Two equal rooms joined by three doors

The hard box 0 < x < 8, 0 < y < 5 has a thin hard wall at x = 4, open for 0 < y < 1, 2 < y < 3 and 4 < y < 5. Bound the lowest levels of the continuum −∇².

Bounds, including those on the lowest level's shift, are rounded outwards (lower ones down, upper ones up). Gaps and the shift come from the printed numbers.

Without the wall, the first levels are 89π²/1600 = 0.5490 and 41π²/400 = 1.011634. With the doors shut, the first is 41π²/400 = 1.011634. At energy E, the mode sin qy with q = mπ/5 has κ = √(q² − E), and with unit value at the wall and zero at both ends, its slope drops there by D = 2κ coth 4κ.

Weinstein's method lowers the levels by relaxing ψ = 0 on the wall to the single condition ∫gψ dy = 0. Take g = 6 on (1, 1.25), 5 on (1.25, 1.75), 12 on (1.75, 2), 12 on (3, 3.25), 5 on (3.25, 3.75) and 6 on (3.75, 4), so that G = ∫g sin qy dy = [6 cos(q) − cos(5q/4) + 7 cos(7q/4) − 12 cos(2q) + 12 cos(3q) − 7 cos(13q/4) + cos(15q/4) − 6 cos(4q)]/q. At E = 0.942:

m | κ | D | G | G²/D ≤
1 | 0.73974i | −8.011 | 11.512 | −16.54
3 | 1.616 | 3.232 | 1.748 | 0.95
5 | 2.988 | 5.976 | −7.858 | 10.34
7 | 4.290 | 8.580 | 3.748 | 1.64
9 | 5.571 | 11.14 | −2.051 | 0.38
11 | 6.843 | 13.69 | 2.341 | 0.41
13 | 8.110 | 16.22 | 1.828 | 0.21
15 | 9.375 | 18.75 | −5.020 | 1.35
17 | 10.637 | 21.27 | 2.633 | 0.33
19 | 11.90 | 23.80 | −0.222 | 0.01

The modes that the table skips have G = 0. The later terms add at most 0.66, for a total of at most −0.26. A negative total means that the constraint removes the one level below E, so λ₁ ≥ 0.942. From above, let ψ solve −∇²ψ = Eψ in each room. Across the doors it is piecewise linear, with 0 at the ends and 1 at 0.5, 3 at 2.5 and 1 at 4.5. Its transform is F = [4 sin(q/2) − 2 sin(q) − 6 sin(2q) + 12 sin(5q/2) − 6 sin(3q) − 2 sin(4q) + 4 sin(9q/2)]/q². At E = 0.969:

m | κ | D | F | F²D ≤
1 | 0.75777i | −13.66 | 1.794 | −43.96
3 | 1.6075 | 3.215 | −0.641 | 1.33
5 | 2.9834 | 5.967 | 2.0264 | 24.51
7 | 4.2867 | 8.573 | −0.454 | 1.77
9 | 5.569 | 11.14 | 0.883 | 8.69
11 | 6.841 | 13.682 | −0.5911 | 4.79
13 | 8.109 | 16.22 | 0.132 | 0.29
15 | 9.373 | 18.75 | −0.2252 | 0.96
17 | 10.636 | 21.27 | 0.020 | 0.01
19 | 11.897 | 23.79 | −0.005 | 0.01

The modes that the table skips have F = 0. The later terms add at most 1.13, for a total of at most −0.47. This has the sign of ∫|∇ψ|² − Eψ², so λ₁ ≤ 0.969. With several functions of each kind the sums become matrices, whose negative eigenvalues count the levels. The first row below starts afresh, with a constant g on each piece of wall and a single hat function in each door, and later rows subdivide these, most finely near the wall's tips. Levels that the first row already fixes to within 0.05% are left out.

functions g, ψ | λ₁ | λ₃ | λ₅ | λ₁'s gap/shift | time
2, 3 | 0.928 to 0.969 | 2.144 to 2.173 | 2.49 to 2.68 | 67% | 70 ms
8, 7 | 0.943 to 0.959 | 2.153 to 2.164 | 2.573 to 2.635 | 26% | 0.1 s
16, 17 | 0.9481 to 0.9520 | 2.156 to 2.159 | 2.594 to 2.610 | 6.3% | 0.2 s
36, 41 | 0.94983 to 0.95012 | 2.157 to 2.158 | 2.601 to 2.603 | 0.47% | 0.5 s

The shift of λ₁ from the shut room is 0.06151 to 0.06181, and the table divides by the first. This shift is also the splitting from the lowest odd state, since that ignores the doors.